The Hartree–Fock weight in allopurinol, from energy moments

Allopurinol, C₅H₄N₄O, has the SMILES O=c1[nH]cnc2[nH]ncc12, whose order numbers its heavy atoms. It is held planar, with these (y, z) in Å: O1 (−2.17, −1.61), C2 (−1.06, −1.09), N3 (0.12, −1.90), C4 (1.40, −1.44), N5 (1.75, −0.19), C6 (0.67, 0.65), N7 (0.71, 2.00), N8 (−0.54, 2.56), C9 (−1.38, 1.54), C10 (−0.69, 0.30). Hydrogens lie on the outer bisectors, with N–H = 1.01 Å and C–H = 1.09 Å. Ĥ is the Coulomb Hamiltonian of 8 of its 12 valence π electrons (62 electrons in all are frozen) in 8 orbitals: π₃² π₄² π₅² π₆² of Hartree–Fock (RHF) in 6-31G, and the 4 virtual π combinations closest to the STO-3G space. Its rounded integrals define a finite-basis problem, not the continuum one. Energies are in mEh, with totals counted from E(RHF) = −484.090 Eh. The Fock levels are π₃ −539 (30% on O1), π₄ −446 (34% on N3), π₅ −397 (36% on N7), π₆ −341 (24% on N8), π₇ 153 (40% on C4), π₈ 182 (39% on C2), π₉ 265 (28% on C9) and π₁₀ 398 (28% on C10). Percentages are uncertified weights of orbitals on atoms and, below, of vectors in excitations i → a of the RHF determinant (only the largest are listed).

ψ is the lowest of 1764 ¹A′ states (in Cs), with energy E₀. Bound w = |⟨Φ|ψ⟩|², for the RHF determinant Φ, from its Lanczos coefficients a_k (diagonal) and b_k, which encode its energy moments, and a sharp floor under the second level. Bounds are rounded outwards. Widths are taken from the printed bounds; other table entries, intermediate steps and diagnostics use unrounded values.

As exceptions, (V/D)², the share of the variance and the share of the slack come from the printed numbers.

The second ¹A′ level (52% π₆ → π₇), rounded down, is β = 201. A verified Cholesky factorization of Ĥ − β plus a rank-one term proves that only ψ lies below it (this step needs the whole matrix, and is not timed below). So w is Φ's whole weight below 201. These are the heaviest excitations in ψ, each with the norm V and mean energy D of its part of ĤΦ, and the first-order weight (V/D)² (all uncertified):
excitation | coupling V | energy D | (V/D)² | weight in ψ
π₆² → π₇² | 45 | 660 | 0.0046 | 0.0061
π₄ π₆ → π₇ π₉ | 52 | 919 | 0.0032 | 0.0059
π₃ π₆ → π₇ π₉ | 45 | 1041 | 0.0019 | 0.0038
π₆² → π₉² | 51 | 822 | 0.0038 | 0.0031
π₃² → π₈² | 58 | 1034 | 0.0031 | 0.0031

Their V² make up 21% of the variance, b₁² = 245.38². With a₁ = 0, Cantelli's inequality gives w ≥ 201²/(201² + 245.38²) ≈ 0.401. Next, a₂ = 924.09, so the Ritz values are 462.045 ∓ √(462.045² + 245.38²) = −61.12 and 985.21. As E₀ is below the first, averaging (Ĥ − 985.21)² in Φ gives w ≤ (245.38² + 985.21²)/1046.33² ≈ 0.942 (Gauss). For the other side, the pivots of the Lanczos matrix minus β start from d₁ = −201, with d₂ = 924.09 − 201 + 245.38²/201 = 1022.6. Closing the chain with a* = β + b₂²/d₂ = 201 + 393.43²/1022.6 = 352.4 makes β an eigenvalue, with the levels −90.5, 201 and 1166 (Gauss–Radau) and the lowest eigenvector (1, −0.3689, 0.3277). No spectrum with these moments has less weight below β (Chebyshev–Markov–Stieltjes), so w ≥ 1/(1 + 0.3689² + 0.3277²) ≈ 0.804.

Repeating this for 9 steps (12 ms to find a_k and b_k), the lowest levels also enclose E₀ (Lehmann, Ritz). The last column uses the uncertified w = 0.91542:
k | a_k | b_k | d_k | a* | E₀ ≥ | E₀ ≤ | w ≥ | w ≤ | width/(1 − w)
1 | 0 | 245 | −201 | −99 | −299.6 | 0 | 0.401 | 1 | 7.1
2 | 924 | 393 | 1023 | 352 | −90.6 | −61.1 | 0.804 | 0.942 | 1.6
3 | 1487 | 644 | 1135 | 567 | −72.9 | −67.5 | 0.891 | 0.926 | 0.41
4 | 1646 | 845 | 1079 | 863 | −70.4 | −68.8 | 0.908 | 0.921 | 0.15
5 | 1941 | 901 | 1078 | 955 | −69.72 | −69.24 | 0.9133 | 0.9178 | 0.053
6 | 1927 | 937 | 972 | 1105 | −69.57 | −69.40 | 0.9147 | 0.9166 | 0.022
7 | 1897 | 863 | 792 | 1140 | −69.529 | −69.470 | 0.91518 | 0.91593 | 0.0089
8 | 1943 | 873 | 803 | 1151 | −69.517 | −69.496 | 0.91533 | 0.91563 | 0.0035
9 | 1972 | 910 | 821 | 1209 | −69.5124 | −69.5057 | 0.91538 | 0.91550 | 0.0014

At k = 3, 70% of the slack is in the lower bound, whose spectrum puts 0.049 at 201. The true second level has 0.0044, and the heaviest excited levels have 0.0044 at 202 (52% π₆ → π₇), 0.0049 at 542 (7.1% π₄ π₆ → π₇ π₈) and 0.0029 at 575 (14% π₅ π₆ → π₇ π₉), uncertified. Lowering β to 66 or −15 would leave w ≥ 0.824 or 0.544. Knowing E₀ = −69.51 would give Eckart's w ≥ 201/270.51 ≈ 0.743, and Gordon's w ≤ 1/(1 + (69.51/245.38)²) ≈ 0.926, and then [0.898, 0.919] at k = 2, [0.9123, 0.9166] at k = 3 and [0.9146, 0.9159] at k = 4.